Two fermions and an impurity in a one-dimensional trap

Two identical fermions A of mass 4 and an atom B of mass 1 move on a continuous line, each in a harmonic trap with ħ = ω = 1. Pairs repel by gδ(x − x′), with g(AB) = 0.5. E is the lowest level of odd parity of the internal motion, without the centre of mass's ½.

Bounds are rounded outwards (lower ones down, upper ones up). Gaps come from the printed numbers.

In mass-scaled coordinates this is a plane oscillator, where a pair of reduced mass μ makes a δ line of strength γ = g√μ: 0.5√(4/5) = 0.44721 for AB. Each ordering fills a wedge of angle φ, with cos²φ = 2 × (4/5)/4² = 1/10 (71.57°) for AAB and cos²φ = (4/5) × (4/5)/1² = 16/25 (36.87°) for ABA. Free levels are 2, 4, 4, 6, 6, 6, 8, 8, …, and hard cores on all three pairs give 1 + 180°/71.57° in AAB, so 2 ≤ E ≤ 3.516.

In the free state with (0, 1) quanta along and across AA, √π V = 2 × 0.44721 × 9/10 ≈ 0.805, so first order estimates 2 + 0.805/√π = 2.454.

Weinstein weakens each line by letting it act on only n Hermite modes. With G their free resolvent, each negative eigenvalue of 1/γ + G(ε) is a level lifted above ε. Take ε = 2.39 and the mode x exp(−x²/2), which leaves 0.89 for the motion across. On one line G = Γ(−0.195)/2Γ(0.305) = −1.0105. Between lines whose directions differ by θ, √π G = Σⱼ C(2j, j) 4⁻ʲ cos²ʲ⁻¹θ (cos²θ − 2j sin²θ)/(2j + 2 − ε):
AB and the other AB, θ = 180° − 36.87°: −√(16/25) × [−1/0.39 − (1/25)/1.61 − (24/125)/3.61 − (608/3125)/5.61 − 0.161/7.61 + …], so the whole series gives G = 1.2323.
On the normalized difference of the AB modes, 1/γ + G = 2.2361 − 1.0105 − 1.2323 ≈ −0.0067. Of one free level under 2.39, none can stay, so E ≥ 2.39. At 2.44, 0.295 lifts zero of one, too few.

Rayleigh–Ritz with polynomials in each wedge's polar coordinates gives upper bounds. Gaps are relative to the shift from 2, about 0.392.
n | trial functions | lower | upper | gap | time
1 | 4 | 2.390 | 2.421 | 7.9% | 50 ms
2 | 12 | 2.39194 | 2.39249 | 0.14% | 50 ms
4 | 40 | 2.392057 | 2.392075 | 0.0046% | 60 ms
8 | 84 | 2.3920716 | 2.3920743 | 0.00069% | 0.099 s
16 | 180 | 2.39207383 | 2.39207427 | 0.00011% | 0.21 s
So 2.39207383 ≤ E ≤ 2.39207427.

The same methods enclose the other low levels of this symmetry.
level | free | bounds (lower at n = 8) | all cores hard
second | 4 | [4.100313, 4.100314] | 3 + 180°/71.57° ≈ 5.515 in AAB
third | 4 | [4.357446, 4.357454] | 1 + 180°/36.87° ≈ 5.882 in ABA
fourth | 6 | [6.000335, 6.000336] | 1 + 360°/71.57° ≈ 6.030 in AAB
fifth | 6 | [6.086015, 6.086017] | 5 + 180°/71.57° ≈ 7.515 in AAB
sixth | 6 | [6.332812, 6.332828] | 3 + 180°/36.87° ≈ 7.882 in ABA

Scaling all couplings:
g(AB) | lower at n = 16 | upper
0.05 | 2.0447645 | 2.0447646
0.25 | 2.2111210 | 2.2111212
1 | 2.6749978 | 2.6749998
5 | 3.3199995 | 3.3200062